Mean-field theory and entanglement in the XY model on a graph of six sites and six bonds

Each site has a spin ½ with Pauli matrices X, Y, Z, and a string is a product of these. Is the lowest energy of a product of single-site states also a lower bound on the lowest eigenvalue E₀?
  (a) H = X₁X₂ + X₂X₃ + X₂X₄ + X₃X₅ + X₄X₅ + X₄X₆ − Y₁Y₂ − Y₂Y₃ − Y₂Y₄ − Y₃Y₅ − Y₄Y₅ − Y₄Y₆
  (b) H = −2X₁X₂ − 2X₂X₃ + X₂X₄ − 2X₃X₅ − 2X₄X₅ − 2X₄X₆ + Y₁Y₂ − Y₂Y₃ − Y₂Y₄ + Y₃Y₅ − Y₄Y₅ − Y₄Y₆

Bounds are rounded outwards (lower ones down, upper ones up). Percentages come from the rounded numbers as printed.

(a) Such a product, with Bloch vectors (xᵢ, yᵢ, zᵢ), has the energy E = x₁x₂ + x₂x₃ + x₂x₄ + x₃x₅ + x₄x₅ + x₄x₆ − y₁y₂ − y₂y₃ − y₂y₄ − y₃y₅ − y₄y₅ − y₄y₆. Each vector has length at most 1, so with one Lagrange multiplier for each site,
  L = (x₁² + y₁²) + 3(x₂² + y₂²) + 2(x₃² + y₃²) + 3(x₄² + y₄²) + 2(x₅² + y₅²) + (x₆² + y₆²) ≤ 12,
and completing the squares gives
  2E + L = (x₁ + x₂)² + (x₄ + x₆)² + (y₁ − y₂)² + (−y₄ + y₆)² + (1/2)(2x₂ + x₃ + x₄)² + (1/2)(x₃ + x₄ + 2x₅)² + (x₃ − x₄)² + (1/2)(2y₂ − y₃ − y₄)² + (1/2)(−y₃ − y₄ + 2y₅)² + (y₃ − y₄)².
So every product of single-site states, and every mixture of them, has E ≥ −6.

Now allow entanglement, and start from the state with X₁X₂ = X₃X₅ = X₄X₆ = −1, Y₁Y₂ = Y₃Y₅ = Y₄Y₆ = 1. With c = cos θ and s = sin θ, U = exp(iθG/2) has U†PU = cP + i·sPG if P anticommutes with G. Apply U in turn for
  G = X₃Y₄Z₅, c₁ = 15/17, s₁ = 8/17
  G = X₁Z₂Y₃, c₂ = 4/5, s₂ = 3/5
  G = Y₂Z₄X₆, c₃ = 15/17, s₃ = 8/17
  G = Y₃X₄Z₅, c₄ = 12/13, s₄ = −5/13
Only products of the fixed strings have nonzero means in the starting state, so ⟨X₁X₂⟩ = −c₂c₃ = −12/17, ⟨X₂X₃⟩ = ⟨X₂X₄⟩ = 0, ⟨X₃X₅⟩ = −c₁c₂ = −12/17, ⟨X₄X₅⟩ = s₄ = −5/13, ⟨X₄X₆⟩ = −c₁c₃ + s₁s₂s₃ = −933/1445, ⟨Y₁Y₂⟩ = 1, ⟨Y₂Y₃⟩ = s₂ = 3/5, ⟨Y₂Y₄⟩ = s₁s₂c₃c₄ + c₁s₃c₄ = 2304/3757, ⟨Y₃Y₅⟩ = ⟨Y₄Y₆⟩ = c₄ = 12/13, ⟨Y₄Y₅⟩ = s₁c₃ + c₁s₂s₃ = 192/289. This gives ⟨H⟩ = −12/17 − 12/17 − 5/13 − 933/1445 − 1 − 3/5 − 2304/3757 − 12/13 − 192/289 − 12/13 ≤ −7.1658. That is 19% deeper than the bound on products. So mean-field theory gives no lower bound, and every ground state is entangled.

On any set of mutually anticommuting strings P, Σ⟨P⟩² ≤ 1, because the operator Σ⟨P⟩P has the mean Σ⟨P⟩² and squares to that same number. These inequalities can be added with weights. The weighted sets
  1 × {X₂X₃, Y₁Y₂}
  1 × {X₁X₂, Y₂Y₄}
  1 × {X₃X₅, Y₂Y₃}
  1 × {X₄X₅, Y₃Y₅}
  1 × {X₄X₆, Y₄Y₅}
  1 × {X₂X₄, Y₄Y₆}
add up to ⟨X₁X₂⟩² + ⟨X₂X₃⟩² + ⟨X₂X₄⟩² + ⟨X₃X₅⟩² + ⟨X₄X₅⟩² + ⟨X₄X₆⟩² + ⟨Y₁Y₂⟩² + ⟨Y₂Y₃⟩² + ⟨Y₂Y₄⟩² + ⟨Y₃Y₅⟩² + ⟨Y₄Y₅⟩² + ⟨Y₄Y₆⟩² ≤ 6. By Cauchy–Schwarz, with each squared coupling divided by its coefficient in that sum,
  ⟨H⟩² ≤ 6·(1 + 1 + 1 + 1 + 1 + 1 + 1 + 1 + 1 + 1 + 1 + 1) = 72,
so all states have ⟨H⟩ ≥ −6√2 ≥ −8.4853.

Hence −8.4853 ≤ E₀ ≤ −7.1658, a gap of 18% of the trial energy's depth below the spectrum's mean (at 0). Numerically (uncertified) E₀ ≈ −7.7496, so the lower bound has 56% of the slack.

(b) Here E = −2x₁x₂ − 2x₂x₃ + x₂x₄ − 2x₃x₅ − 2x₄x₅ − 2x₄x₆ + y₁y₂ − y₂y₃ − y₂y₄ + y₃y₅ − y₄y₅ − y₄y₆. With
  L = 2(x₁² + y₁²) + 4(x₂² + y₂²) + (7/2)(x₃² + y₃²) + 4(x₄² + y₄²) + (7/2)(x₅² + y₅²) + 2(x₆² + y₆²) ≤ 19,
we have
  2E + L = 2(x₁ − x₂)² + 2(−x₄ + x₆)² + (1/2)(2y₁ + y₂)² + (1/2)(−y₄ + 2y₆)² + (1/2)(2x₂ − 2x₃ + x₄)² + (1/6)(3x₃ + 2x₄ − 4x₅)² + (1/30)(5x₄ − 4x₅)² + (3/10)x₅² + (1/14)(7y₂ − 2y₃ − 2y₄)² + (1/14)(2y₃ − 2y₄ + 7y₅)² + (41/14)y₃² + (41/14)y₄².
So every product of single-site states has E ≥ −19/2 = −9.5.

Now allow entanglement, and take these blocks side by side (unnormalized, with Z = 1 on ↑):
  6|↑↑↑⟩ + 7|↑↑↓⟩ + 4|↑↓↑⟩ + 2|↑↓↓⟩ + 2|↓↑↑⟩ + 4|↓↑↓⟩ + 7|↓↓↑⟩ + 6|↓↓↓⟩ on sites 1, 2 and 3, with ⟨X₂⟩ = 76/105, ⟨Y₂⟩ = ⟨Y₃⟩ = 0, ⟨X₃⟩ = ⟨X₁X₂⟩ = 20/21, ⟨Y₁Y₂⟩ = −68/105, ⟨X₂X₃⟩ = 16/21, ⟨Y₂Y₃⟩ = 32/105
  2|↑↑↑⟩ + 6|↑↑↓⟩ + 4|↑↓↑⟩ + 7|↑↓↓⟩ + 7|↓↑↑⟩ + 4|↓↑↓⟩ + 6|↓↓↑⟩ + 2|↓↓↓⟩ on sites 4, 5 and 6, with ⟨X₄⟩ = 76/105, ⟨Y₄⟩ = ⟨Y₅⟩ = 0, ⟨X₅⟩ = ⟨X₄X₆⟩ = 20/21, ⟨X₄X₅⟩ = 16/21, ⟨Y₄Y₅⟩ = 32/105, ⟨Y₄Y₆⟩ = 68/105
A term's mean is the product of its parts' means in the blocks. This gives ⟨H⟩ = −2·(20/21) − 2·(16/21) + (76/105)·(76/105) − 2·(20/21)·(20/21) − 2·(16/21) − 2·(20/21) − 68/105 − 32/105 − 32/105 − 68/105 ≤ −10.0520. That is 5.8% deeper than the bound on products, so the ground state is entangled.

The weighted sets
  5 × {X₂X₃, Y₁Y₂}
  6 × {X₁X₂, Y₂Y₄}
  6 × {X₃X₅, Y₂Y₃}
  1 × {X₂X₃, Y₃Y₅}
  4 × {X₄X₅, Y₃Y₅}
  6 × {X₄X₆, Y₄Y₅}
  3 × {X₂X₄, Y₄Y₆}
  2 × {X₄X₅, Y₄Y₆}
add up to 6⟨X₁X₂⟩² + 6⟨X₂X₃⟩² + 3⟨X₂X₄⟩² + 6⟨X₃X₅⟩² + 6⟨X₄X₅⟩² + 6⟨X₄X₆⟩² + 5⟨Y₁Y₂⟩² + 6⟨Y₂Y₃⟩² + 6⟨Y₂Y₄⟩² + 5⟨Y₃Y₅⟩² + 6⟨Y₄Y₅⟩² + 5⟨Y₄Y₆⟩² ≤ 33. By Cauchy–Schwarz,
  ⟨H⟩² ≤ 33·(4/6 + 4/6 + 1/3 + 4/6 + 4/6 + 4/6 + 1/5 + 1/6 + 1/6 + 1/5 + 1/6 + 1/5) = 1573/10,
so all states have ⟨H⟩ ≥ −12.5420.

Hence −12.5420 ≤ E₀ ≤ −10.0520, a gap of 25% of the trial energy's depth below the spectrum's mean (at 0). Numerically E₀ ≈ −10.6046, so the lower bound has 78% of the slack.